Uncertainty principles compared for a quadratic-plus-cubic potential in three dimensions

(a) A particle in three dimensions has H = −∇² + V with V = 4r³ + r²/2 (ħ²/2m = 1). E₀ is its lowest energy. Find which inequalities for the kinetic energy T bound E₀, and how well.
(b) E₀ is its lowest energy with angular momentum ℓ = 1. The rest is as in (a).

Bounds are rounded outwards (lower ones down, upper ones up). Gaps and percentages come from the rounded numbers as printed.

(a) The ground state has no node, so work among radial states. Here ∇²ψ = ψ″ + 2ψ′/r, with weight r².

The radial field r^q has divergence (q + 2)r^(q − 1), so Cauchy–Schwarz gives 4T⟨r^(2q)⟩ ≥ (q + 2)²⟨r^(q − 1)⟩². The power means ⟨r^k⟩^(1/k) grow with k.

Hardy, q = −1. T ≥ (1/4)⟨1/r²⟩, so H ≥ U = 4r³ + r²/2 + 1/(4r²), and
  r²(U − 8/5) = 4r⁵ + r⁴/2 − 8r²/5 + 1/4 = (r − 1/2)²(4r³ + 9r²/2 + 7r/2 + 3/8) + (2/5)(r − 5/8)² ≥ 0
gives E₀ ≥ 8/5 = 1.6.

Coulomb, q = 0. With s = 1/⟨1/r⟩, T ≥ 1/s², while ⟨r³⟩ ≥ s³ and ⟨r²⟩ ≥ s². So ⟨H⟩ ≥ F = 4s³ + s²/2 + 1/s², and
  s²(F − 29/8) = 4s⁵ + s⁴/2 − 29s²/8 + 1 = s(s − 2/3)²(4s² + 35s/6 + 6) + (16/9)(s − 3/4)² + s²/216 ≥ 0
gives E₀ ≥ 29/8 = 3.625.

Heisenberg, q = 1. With s = √⟨r²⟩, T ≥ 9/(4s²), while ⟨r³⟩ ≥ s³ and ⟨r²⟩ = s². So ⟨H⟩ ≥ F = 4s³ + s²/2 + 9/(4s²), and
  s²(F − 47/8) = 4s⁵ + s⁴/2 − 47s²/8 + 9/4 = (s − 4/5)²(4s³ + 69s²/10 + 212s/25 + 5231/3000) + (23/15)(s − 43/50)² ≥ 0
gives E₀ ≥ 47/8 = 5.875.

Upper bound. The mean energy of any trial state is at least E₀. The state ψ = e^(−a²r²/2) has ⟨rⁿ⁺²⟩/⟨rⁿ⟩ = (n + 3)/(2a²) and ⟨r⟩ = 2/(√π·a), and kinetic energy 3a²/2. So ⟨H⟩ = 3a²/2 + 16/(√π·a³) + 3/(4a²), which has a minimum near a = 1.58, and a = 8/5 gives E₀ ≤ 96/25 + 125/(32√π) + 75/256 < 6.337.

So 5.875 ≤ E₀ ≤ 6.337, a gap of 7.3% of the zero-point energy. Numerically (uncertified) E₀ ≈ 6.3160. On the same scale the lower bounds 1.600, 3.625 and 5.875 miss it by 75%, 43% and 7.0%, and the upper by 0.33%.

(b) Writing ψ = rYf(r), with Y a spherical harmonic, makes f a radial function in 5 dimensions, with ∇²f = f″ + 4f′/r and weight r⁴.

The radial field r^q has divergence (q + 4)r^(q − 1), so Cauchy–Schwarz gives 4T⟨r^(2q)⟩ ≥ (q + 4)²⟨r^(q − 1)⟩².

Hardy, q = −1. T ≥ (9/4)⟨1/r²⟩, so H ≥ U = 4r³ + r²/2 + 9/(4r²), and
  r²(U − 47/8) = 4r⁵ + r⁴/2 − 47r²/8 + 9/4 = (r − 4/5)²(4r³ + 69r²/10 + 212r/25 + 5231/3000) + (23/15)(r − 43/50)² ≥ 0
gives E₀ ≥ 47/8 = 5.875.

Coulomb, q = 0. With s = 1/⟨1/r⟩, T ≥ 4/s², while ⟨r³⟩ ≥ s³ and ⟨r²⟩ ≥ s². So ⟨H⟩ ≥ F = 4s³ + s²/2 + 4/s², and
  s²(F − 33/4) = 4s⁵ + s⁴/2 − 33s²/4 + 4 = (s − 9/10)²(4s³ + 77s²/10 + 531s/50 + 629/1000) + 4(s − 747/800)² + 2363/800000 ≥ 0
gives E₀ ≥ 33/4 = 8.25.

Heisenberg, q = 1. With s = √⟨r²⟩, T ≥ 25/(4s²), while ⟨r³⟩ ≥ s³ and ⟨r²⟩ = s². So ⟨H⟩ ≥ F = 4s³ + s²/2 + 25/(4s²), and
  s²(F − 537/50) = 4s⁵ + s⁴/2 − 537s²/50 + 25/4 = s(s − 1)²(4s² + 17s/2 + 13) + (169/25)(s − 25/26)² ≥ 0
gives E₀ ≥ 537/50 = 10.74.

Upper bound. The state f = e^(−a²r²/2) has ⟨rⁿ⁺²⟩/⟨rⁿ⟩ = (n + 5)/(2a²) and ⟨r⟩ = 8/(3√π·a), and kinetic energy 5a²/2. So ⟨H⟩ = 5a²/2 + 32/(√π·a³) + 5/(4a²), which has a minimum near a = 1.63, and a = 13/8 gives E₀ ≤ 845/128 + 16384/(2197√π) + 80/169 < 11.283.

So 10.740 ≤ E₀ ≤ 11.283, a gap of 4.8% of the height above the bottom of the well. Numerically (uncertified) E₀ ≈ 11.2583. On the same scale the lower bounds 5.875, 8.250 and 10.740 miss it by 48%, 27% and 4.6%, and the upper by 0.22%.